Two-sided Dirac bounds for a quark with scalar confinement

In the continuum in three dimensions (ħ = c = 1, unit mass), the radial Dirac equations are G′ + κG/r = (1 + S + E − V)F and F′ − κF/r = (1 + S − E + V)G, with V = 0 and S = 0.05√r. Bound the lowest level above −1 for κ = −1, κ = −2 and κ = 1. Errors are relative to E.

Bounds are rounded outwards (lower ones down, upper ones up). Errors come from the printed numbers.

Eliminating F shows that Q = ∫[(G′ + κG/r)²/(1 + S + E − V) + (1 + S − E + V)G²] dr vanishes on an eigenfunction. Its denominator is positive for E > −1, as V ≤ S. Completing the square with any guess y(r) for −F/G gives Q ≥ ∫(1 + y²)(L − E)G² dr, where L = V + ((1 + S)(1 − y²) + y′ − 2κy/r)/(1 + y²). So E ≥ inf L. Since Q falls as E rises, any G with Q < 0 at a trial energy puts a level below it (Talman's minimax). Averages are taken in G². From a simple start, and with coefficients from convex optimization, each step adds the term that does best and can be rounded and proved in interval arithmetic, with near ties going to the shorter formula. A few of the others, picked by rank, are compared with it, using unrounded and uncertified optima. The tables give L at a few radii, the lower bound's error, and the time to round and prove it. Errors are measured from the middle of a validated node count's interval.

Take κ = −1.
1. With y = 0.1, L = V + (0.99(1 + S) + 0.2/r)/1.01 ≥ 1.127, tightest at r ≈ 4.0.
2. Adding 1/(10 + r) removes 98% of the error. That gain would be 97% as large with r e^(−0.05r) and 53% with r/(2 + r). With y = 0.295 − 2.836/(10 + r), y′ + 2y/r = 0.59/r − 2.836(20 + r)/(r(10 + r)²) and L ≥ 1.14136, tightest at r ≈ 2.4 and 7.1.
3. Adding r e^(−0.5r) removes 71% of the error. That gain would be 73% as large with r/(4 + r²) and 6.0% with e^(−0.2r). With y = 0.3035 − 3.004/(10 + r) + 0.00561r e^(−0.5r), y′ + 2y/r = 0.607/r − 3.004(20 + r)/(r(10 + r)²) + 0.002805(6 − r)e^(−0.5r) and L ≥ 1.141573, tightest at r ≈ 1.4 and 6.2.
A node count gives 1.1416579 < E < 1.1416580.
step | L(1) | L(2.9) | L(5.2) | L(8.1) | L(10) | error | time
1 | 1.227 | 1.132 | 1.130 | 1.144 | 1.155 | 1.3% | 10 ms
2 | 1.14477 | 1.14144 | 1.14148 | 1.14142 | 1.14186 | 0.026% | 90 ms
3 | 1.141646 | 1.141608 | 1.141579 | 1.141628 | 1.141889 | 0.0074% | 0.2 s
G = r e^(−0.25r) has ⟨V + S⟩ = 3√2 √π/64 ≈ 0.117498 and ⟨0.25²/(2.1452 + S − V)⟩ ≈ 0.027628, whose sum is below 0.1452, so E ≤ 1.1452 (0.31%). G = r e^(−0.454√(r² + 64)) has ⟨V + S⟩ ≈ 0.11371361 and ⟨(0.454r/√(64 + r²))²/(2.1417 + S − V)⟩ ≈ 0.02797660, whose sum is below 0.1417, so E ≤ 1.1417 (0.0037%). The Schrödinger equation gives about 1.14529, rest mass included, which these bounds exclude even without the node count.

Take κ = −2.
1. With y = 0.12, L = V + (0.9856(1 + S) + 0.48/r)/1.0144 ≥ 1.1676, tightest at r ≈ 7.3.
2. Adding r/(20 + r) removes 97% of the error. That gain would be 99.8% as large with e^(−0.1r). With y = 0.024 + 0.338r/(20 + r), y′ + 4y/r = 0.096/r + 1.352(25 + r)/(20 + r)² and L ≥ 1.17655, tightest at r ≈ 6.2.
3. Adding e^(−0.5r) removes 92% of the error. That gain would be 94% as large with r/(1 + r²). With y = 0.0243 + 0.33615r/(20 + r) − 0.0226e^(−0.5r), y′ + 4y/r = 0.0972/r + 1.3446(25 + r)/(20 + r)² + 0.0113(r − 8)e^(−0.5r)/r and L ≥ 1.176809, tightest at r ≈ 6.1 and 13.
A node count gives 1.1768308 < E < 1.1768309.
step | L(3) | L(5.3) | L(8.1) | L(11) | L(20) | error | time
1 | 1.2135 | 1.1727 | 1.1683 | 1.1757 | 1.2125 | 0.78% | 10 ms
2 | 1.17966 | 1.17662 | 1.17664 | 1.17668 | 1.17701 | 0.024% | 90 ms
3 | 1.176957 | 1.176816 | 1.176826 | 1.176819 | 1.177427 | 0.0019% | 0.2 s
G = r² e^(−0.29r) has ⟨V + S⟩ = 315√58 √π/29696 ≈ 0.143186 and ⟨0.29²/(2.1795 + S − V)⟩ ≈ 0.036215, whose sum is below 0.1795, so E ≤ 1.1795 (0.23%). G = r² e^(−0.506√(r² + 144)) has ⟨V + S⟩ ≈ 0.14194264 and ⟨(0.506r/√(144 + r²))²/(2.17686 + S − V)⟩ ≈ 0.03491095, whose sum is below 0.17686, so E ≤ 1.17686 (0.0025%).

Take κ = 1.
1. With y = −1.38/r + 0.13, y′ − 2y/r = 4.14/r² − 0.26/r and L ≥ 1.1691, tightest at r ≈ 7.4.
2. Adding r/(20 + r) removes 98% of the error. That gain would be 98% as large with e^(−0.1r). With y = −1.372/r + 0.0366 + 0.3221r/(20 + r), y′ − 2y/r = 4.116/r² − 0.0732/r − 0.6442(10 + r)/(20 + r)² and L ≥ 1.17747, tightest at r ≈ 5.9 and 13.
3. Adding e^(−0.5r) removes 87% of the error. That gain would be 88% as large with r/(25 + r²). With y = −1.36/r + 0.0346 + 0.32404r/(20 + r) − 0.02e^(−0.5r), y′ − 2y/r = 4.08/r² − 0.0692/r − 0.64808(10 + r)/(20 + r)² + 0.01(4 + r)e^(−0.5r)/r and L ≥ 1.177584, tightest at r ≈ 2.4, 5.8 and 11.
A node count gives 1.1776003 < E < 1.1776004.
step | L(3) | L(5.2) | L(8.1) | L(11) | L(20) | error | time
1 | 1.2099 | 1.1752 | 1.1695 | 1.1764 | 1.2119 | 0.72% | 0.1 s
2 | 1.17878 | 1.17750 | 1.17753 | 1.17751 | 1.17816 | 0.011% | 0.2 s
3 | 1.177597 | 1.177586 | 1.177592 | 1.177585 | 1.178459 | 0.0014% | 0.3 s
G = r² e^(−0.28r) has ⟨V + S⟩ = 45√14 √π/2048 ≈ 0.145721 and ⟨(3/r − 0.28)²/(2.1803 + S − V)⟩ ≈ 0.034535, whose sum is below 0.1803, so E ≤ 1.1803 (0.23%). G = r² e^(−0.5√(r² + 144)) has ⟨V + S⟩ ≈ 0.14246580 and ⟨(3/r − 0.5r/√(144 + r²))²/(2.17762 + S − V)⟩ ≈ 0.03515139, whose sum is below 0.17762, so E ≤ 1.17762 (0.0017%).

Without the node counts, the best bounds above put E(−2) − E(−1) between 0.03510 and 0.03529, and E(1) − E(−2) between 0.000724 and 0.000811, which fixes the sign of this spin–orbit splitting.